A one-dimensional cluster A₂B₂C with contact forces

The real line holds two bosons A of mass 2, two bosons B of mass 9 and one particle C of mass 2. H = Σpᵢ²/2mᵢ + Σgᵢⱼδ(xᵢ − xⱼ) over ten pairs (ħ = 1), where g(AA) = −2, g(AB) = −1, g(AC) = −4, g(BB) = −2 and g(BC) = −1. Is A₂B₂C stable, and where is the bottom E of its spectrum?

Decimal bounds, including those on the margin of stability, are rounded outwards (lower ones down, upper ones up). Percentages come from the printed bounds.

A pair of reduced mass μ has the cusp exp(−κ|x|), with κ = −μg: κ(AA) = 2 × 1 = 2, κ(AB) = 1 × 18/11 = 18/11, κ(AC) = 4 × 1 = 4, κ(BB) = 2 × 9/2 = 9 and κ(BC) = 1 × 18/11 = 18/11. So A₂ is bound at −½ × 2 × 2 = −2, AB is bound at −½ × 18/11 × 1 = −9/11, AC is bound at −½ × 4 × 4 = −8, B₂ is bound at −½ × 9 × 2 = −9 and BC is bound at −½ × 18/11 × 1 = −9/11.

Hall–Post: the internal kinetic energy is the sum of the pairs' relative ones with weights (mᵢ + mⱼ)/24, and each weight divides that pair's energy. That gives E ≥ −2/(1/6) − 4 × (9/11)/(11/24) − 2 × 8/(1/6) − 9/(3/4) − 2 × (9/11)/(11/24) = −15816/121 ≥ −130.7108.

Barta: E is at least the least Hψ/ψ of any positive ψ. The product ψ of the ten cusps cancels every δ, and decays in each gap at the rate a = Σκ of the pairs spanning it. With vᵢ = −∂ᵢ ln ψ/mᵢ, the 16 orderings up to reflection have
ordering | a | v | Hψ/ψ = −Σ½mv² | probability
AABBC | 102/11, 160/11, 241/11, 124/11 | −51/11, −29/11, −9/11, 13/11, 62/11 | −8411/121 | 0.0636
AABCB | 102/11, 160/11, 241/11, 153/11 | −51/11, −29/11, −9/11, 4, 17/11 | −7043/121 | 0.0516
AACBB | 102/11, 160/11, 108/11, 153/11 | −51/11, −29/11, 26/11, −5/11, 17/11 | −5531/121 | 0.1151
ABABC | 102/11, 219/11, 241/11, 124/11 | −51/11, −13/11, −1, 13/11, 62/11 | −8087/121 | 0.0465
ABACB | 102/11, 219/11, 241/11, 153/11 | −51/11, −13/11, −1, 4, 17/11 | −6719/121 | 0.0377
ABBAC | 102/11, 219/11, 138/11, 124/11 | −51/11, −13/11, 9/11, 7/11, 62/11 | −7619/121 | 0.0812
ABBCA | 102/11, 219/11, 138/11, 102/11 | −51/11, −13/11, 9/11, 18/11, 51/11 | −6651/121 | 0.0987
ABCAB | 102/11, 219/11, 219/11, 153/11 | −51/11, −13/11, 0, 3, 17/11 | −5751/121 | 0.0415
ABCBA | 102/11, 219/11, 219/11, 102/11 | −51/11, −13/11, 0, 13/11, 51/11 | −6723/121 | 0.0311
ACABB | 102/11, 138/11, 108/11, 153/11 | −51/11, −18/11, 15/11, −5/11, 17/11 | −4563/121 | 0.1334
ACBAB | 102/11, 138/11, 219/11, 153/11 | −51/11, −18/11, −9/11, 3, 17/11 | −5679/121 | 0.0658
BAABC | 153/11, 219/11, 241/11, 124/11 | −17/11, −3, −1, 13/11, 62/11 | −7115/121 | 0.0310
BAACB | 153/11, 219/11, 241/11, 153/11 | −17/11, −3, −1, 4, 17/11 | −5747/121 | 0.0251
BABAC | 153/11, 219/11, 138/11, 124/11 | −17/11, −3, 9/11, 7/11, 62/11 | −6647/121 | 0.0541
BACAB | 153/11, 219/11, 219/11, 153/11 | −17/11, −3, 0, 3, 17/11 | −4779/121 | 0.0138
BBAAC | 153/11, 108/11, 138/11, 124/11 | −17/11, 5/11, −15/11, 7/11, 62/11 | −5531/121 | 0.1098
The least value, in AABBC, proves E ≥ −8411/121 ≥ −69.5124. The probabilities go as 1/Πa, halved for ABCBA and BACAB with no separate mirror image, and averaging with their unrounded values gives E ≤ −51.7953.

The v need not be a gradient. Squaring ∂ᵢ + mᵢvᵢ proves E ≥ −max Σ½mv² whenever the separation speeds of two neighbours, before and after their exchange, add up to at least −2g: 4 for AA, 2 for AB, 8 for AC, 4 for BB and 2 for BC. The optimum rounds to this, with v reversed and negated in mirror images.
ordering | v | Σ½mv²
AABBC | −4.29, −2.29, −0.77, 1.23, 4.46 | 53.0159
AABCB | −4.67, −2.67, −0.74, 2.94, 1.71 | 53.20405
AACBB | −5.16, −3.16, 1.44, −0.24, 1.76 | 52.8832
ABABC | −4.03, −1.21, −0.73, 1.2, 4.81 | 52.97835
ABACB | −4.42, −1.25, −1.18, 3.36, 1.75 | 53.0309
ABBAC | −3.83, −1.25, 0.75, 0.82, 5.31 | 53.0999
ABBCA | −4.04, −1.27, 0.73, 1.48, 4.99 | 53.0682
ABCAB | −4.67, −1.3, −0.51, 2.95, 1.8 | 52.9565
ABCBA | −4.4, −1.25, 0, 1.25, 4.4 | 52.7825
ACABB | −5.64, −2.41, 0.99, −0.22, 1.78 | 53.0734
ACBAB | −5.23, −1.91, −0.7, 2.51, 1.74 | 53.1303
BAABC | −1.69, −2.51, −0.51, 1.21, 5.19 | 52.9372
BAACB | −1.79, −2.96, −0.96, 3.79, 1.81 | 53.2082
BABAC | −1.68, −2.26, 0.7, 0.98, 5.66 | 53.0094
BACAB | −1.88, −3.25, 0, 3.25, 1.88 | 52.9346
BBAAC | −1.74, 0.26, −0.7, 1.3, 6.07 | 52.9533
In ABBCA, for instance, AB has 2.77 − 0.77 = 2 with BABCA, BB has 2 × 2 = 4, BC has 0.75 + 1.25 = 2 with ABCBA and CA has 3.51 + 4.49 = 8 with ABBAC. Hence E ≥ −53.2082.

For an upper bound, let the rate in a gap depend freely on the two groups that it separates: a = 9.3 for A–AB₂C, 15.1 for B–A₂BC, 10.8 for C–A₂B₂, 14.9 for A₂–B₂C, 20.3 for AB–ABC, 13.3 for AC–AB₂, 12 for B₂–A₂C and 21.8 for BC–A₂B.
ordering | probability, rounded to sum to 1 | v | Σ½mv² | contacts Σga
AABBC | 0.0760 | −4.65, −2.8, −23/30, 11/9, 5.4 | 67.99 | −18.6 − 14.9 − 43.6 − 10.8 = −87.9
AABCB | 0.0544 | −4.65, −2.8, −23/30, 3.35, 151/90 | 56.00 | −18.6 − 14.9 − 21.8 − 15.1 = −70.4
AACBB | 0.0988 | −4.65, −2.8, 1.45, −31/90, 151/90 | 44.77 | −18.6 − 59.6 − 12 − 30.2 = −120.4
ABABC | 0.0558 | −4.65, −11/9, −0.75, 11/9, 5.4 | 64.79 | −9.3 − 20.3 − 21.8 − 10.8 = −62.2
ABACB | 0.0399 | −4.65, −11/9, −0.75, 3.35, 151/90 | 52.80 | −9.3 − 20.3 − 87.2 − 15.1 = −131.9
ABBAC | 0.0914 | −4.65, −11/9, 7/9, 1.25, 5.4 | 61.79 | −9.3 − 40.6 − 13.3 − 43.2 = −106.4
ABBCA | 0.1062 | −4.65, −11/9, 7/9, 2, 4.65 | 56.69 | −9.3 − 40.6 − 13.3 − 37.2 = −100.4
ABCAB | 0.0429 | −4.65, −11/9, 0, 2.6, 151/90 | 47.77 | −9.3 − 20.3 − 81.2 − 15.1 = −125.9
ABCBA | 0.0348 | −4.65, −11/9, 0, 11/9, 4.65 | 56.69 | −9.3 − 20.3 − 20.3 − 9.3 = −59.2
ACABB | 0.1106 | −4.65, −2, 0.65, −31/90, 151/90 | 39.25 | −37.2 − 53.2 − 12 − 30.2 = −132.6
ACBAB | 0.0654 | −4.65, −2, −7/9, 2.6, 151/90 | 47.77 | −37.2 − 13.3 − 20.3 − 15.1 = −85.9
BAABC | 0.0344 | −151/90, −2.6, −0.75, 11/9, 5.4 | 55.87 | −15.1 − 40.6 − 21.8 − 10.8 = −88.3
BAACB | 0.0246 | −151/90, −2.6, −0.75, 3.35, 151/90 | 43.88 | −15.1 − 40.6 − 87.2 − 15.1 = −158
BABAC | 0.0563 | −151/90, −2.6, 7/9, 1.25, 5.4 | 52.87 | −15.1 − 20.3 − 13.3 − 43.2 = −91.9
BACAB | 0.0132 | −151/90, −2.6, 0, 2.6, 151/90 | 38.85 | −15.1 − 81.2 − 81.2 − 15.1 = −192.6
BBAAC | 0.0953 | −151/90, 31/90, −0.65, 1.25, 5.4 | 44.35 | −30.2 − 12 − 26.6 − 43.2 = −112
The unrounded entries give E ≤ −52.3548, and sums of 3, 8 and 24 such functions, with identical particles told apart and then symmetrized, give −52.4679, −52.6177 and −52.6830 (2.3 s).

Against E ≤ −52.6830, relative gaps are 148% for Hall–Post, 32% for Barta and 0.65% for the unrounded v, whose bound is −53.0242 (50 ms). Uncertified, the optimum's multipliers (and the trial state) give probability 0.117 (0.112) to ABBCA, 0.110 (0.101) to ABBAC and 0.088 (0.100) to ACABB, the trial state's three likeliest orderings, while ⟨δ⟩ is 4.60 (4.60) for AA, 5.09 (5.07) for AB, 5.64 (5.57) for AC, 10.30 (10.30) for BB and 5.38 (5.29) for BC.

The same bound on the fragments gives thresholds of at least −31.9824 for B₂ + A₂C, at least −30.6242 for B + A₂BC, at least −27.6757 for A + AB₂C, at least −20.0558 for AC + AB₂, at least −19.8393 for C + A₂B₂, at least −14.0558 for A₂ + B₂C, at least −12.3551 for AB + ABC and at least −5.6879 for BC + A₂B. So A₂B₂C is stable, by at least 20.7006, or about 39% of |E|.